Barta bounds for the even (2,2) level of charges 2 and 1 in a plane at R = 12

An electron in ℝ² has H = −½Δ − 2/r_A − 1/r_B in atomic units, with A and B fixed 12 apart. With ξ = (r_A+r_B)/12 and η = (r_B−r_A)/12, the even (2,2) state is f(ξ)g(η), where f has 2 nodes and g has 2 nodes. We enclose its energy E without any integral.

Bounds are rounded outwards (lower ones down, upper ones up). Gaps come from the printed bounds.

For E = −(1/72)p², 2r_Ar_B(H−E) acts on fg as the sum of
X = −(ξ²−1)∂² − ξ∂ + p²(ξ²−1) − 36ξ and Y = −(1−η²)∂² + η∂ + p²(1−η²) − 12η.
X's third eigenvalue α and Y's third β grow with p and cancel at this level, so α + β ≥ 0 at some p proves E ≥ −(1/72)p². Barta's inequality, applied between the nodes, keeps them within the ranges of Xf/f and Yg/g for trial functions with the right numbers of nodes. These ratios have poles unless Xf and Yg vanish at the nodes.

From below, take p = 3.71, t = (ξ−1)/(ξ+1) in [0,1), and f = (ξ+1)^(4.3518) e^(−3.71ξ)h(t). Then Xf/f has the term (7.42×4.8518 − 36)ξ ≥ 0.000356, and the rest is −34.4663 − 16.7623t − [t(1−t)²h″ + (0.5 − 8.1364t − 7.2036t²)h′]/h. Put h = (t−0.02735)(t−0.20846)exp(∫v dt) with v ≈ 0.2650 − 0.0434t, which makes Xf vanish at 0.02735 and 0.20846. That makes the rest
−13.9187 − 0.0728t + 0.2449t² − 0.2139t³ + 0.0268t⁴ − 0.0019t⁵,
whose turning and end values are −13.9187 at t = 0, −13.9251 at 0.20, −13.9166 at 0.66 and −13.9354 at 1. Adding the ξ term's 0.000356, α ≥ −13.936.
Put g = (η−0.514)(η−0.9547)exp(∫v dη) with v = ℓ + (η−0.514)(η−0.9547)(−0.6234), where ℓ ≈ 2.0313 + 1.1422η has the least degree that makes Yg vanish at 0.514 and 0.9547. Then Yg/g = 13.7641 − 12η − 13.7641η² − (1−η²)(5.0348 + 5.8541η + 2.0831η² − 2.5656η³ + 0.3886η⁴) + η(1.7254 + 2.0578η − 0.6234η²) − (−6.2525 − 13.9739η − 6.3999η² + 2.4936η³), the last bracket coming from differentiating the factor (η−0.514)(η−0.9547). That is
14.9818 − 2.1548η − 2.3548η² + 5.3028η³ + 1.6945η⁴ − 2.5656η⁵ + 0.3886η⁶,
whose turning and end values are 14.1278 at η = −1, 13.9804 at −0.91, 15.3007 at −0.26, 14.0024 at 0.54 and 15.2924 at 1. So β ≥ 13.980, α + β ≥ 0.044, and E ≥ −(1/72)(3.71)² ≥ −0.1912. Here and below, coefficients are shown rounded, but each step and value uses the exact ones.

From above, take p = 3.67, and f = (ξ+1)^(4.404) e^(−3.67ξ)h(t). Then Xf/f has the term (7.34×4.904 − 36)ξ ≤ −0.00464, and the rest is −34.5274 − 17.1932t − [t(1−t)²h″ + (0.5 − 7.872t − 7.308t²)h′]/h. Put h = (t−0.0281)(t−0.2124)exp(∫v dt) with v ≈ 0.2843 − 0.0537t, which makes Xf vanish at 0.0281 and 0.2124. That makes the rest
−14.5219 − 0.0329t + 0.1982t² − 0.2689t³ + 0.0363t⁴ − 0.0029t⁵,
whose turning and end values are −14.5219 at t = 0, −14.5235 at 0.10, −14.5196 at 0.43 and −14.5920 at 1. Adding the ξ term's −0.00464, α ≤ −14.524.
Put g = (η−0.367)(η−0.953)exp(∫v dη) with v = ℓ + (η−0.367)(η−0.953)(0.232), where ℓ ≈ 0.9377 + 2.6725η has the least degree that makes Yg vanish at 0.367 and 0.953. Then Yg/g = 13.4689 − 12η − 13.4689η² − (1−η²)(3.4044 + 5.2859η + 6.0721η² + 1.0980η³ + 0.0538η⁴) + η(1.0189 + 2.3663η + 0.232η²) − (−1.9723 − 9.8784η − 10.0777η² − 0.928η³)
= 12.0368 − 6.3886η − 3.6927η² + 5.3479η³ + 6.0183η⁴ + 1.0980η⁵ + 0.0538η⁶,
whose turning and end values are 14.3590 at η = −1, 8.8878 at 0.58 and 14.4735 at 1. So β ≤ 14.474, α + β ≤ −0.05, and E ≤ −(1/72)(3.67)² ≤ −0.1870.

At p = 3.71, α's floor −13.936 becomes −27.55 with the node 0.02735 at 0.01735, −239.33 with the node 0.02735 at 0.03735, −88.61 with the node 0.20846 at 0.19846 and −16.22 with the node 0.20846 at 0.21846. At p = 3.71, β's floor 13.980 becomes 11.01 with the node 0.514 at 0.464, 11.51 with the node 0.514 at 0.564, −34.43 with the node 0.9547 at 0.9047 and 12.28 without the coefficient −0.6234. Without (ξ+1)^(4.3518), Xf/f would fall like −32.29ξ and give no bound.

Tuning p, the nodes and the polynomials in the two exponents, of the listed degrees in t and η, gives these bounds on E. It starts from a fit to the finite-difference results below. The slack is how far the floors lie under α and β at the true p.
degrees | lower | upper | gap/(−E) | slack under α, β | time
2, 2 | −0.1935 | −0.1884 | 2.7% | 0.003, 0.7 | 0.2 s
2, 3 | −0.1909 | −0.1886 | 1.2% | 0.003, 0.2 | 0.2 s
3, 4 | −0.18958 | −0.18913 | 0.24% | 2×10⁻⁵, 0.05 | 0.3 s
3, 5 | −0.18949 | −0.18914 | 0.18% | 2×10⁻⁵, 0.03 | 0.2 s
4, 6 | −0.18935 | −0.18923 | 0.063% | 3×10⁻⁶, 0.008 | 0.3 s
5, 8 | −0.189306 | −0.189278 | 0.015% | <10⁻⁶, 0.002 | 0.3 s
6, 10 | −0.1892964 | −0.1892912 | 0.0027% | <10⁻⁶, 0.0004 | 0.3 s

Finite differences, uncertified, give E ≈ −0.189294 and α = −β ≈ −14.20, with f vanishing at t ≈ 0.028 and 0.210 and g vanishing at η ≈ 0.502 and 0.953.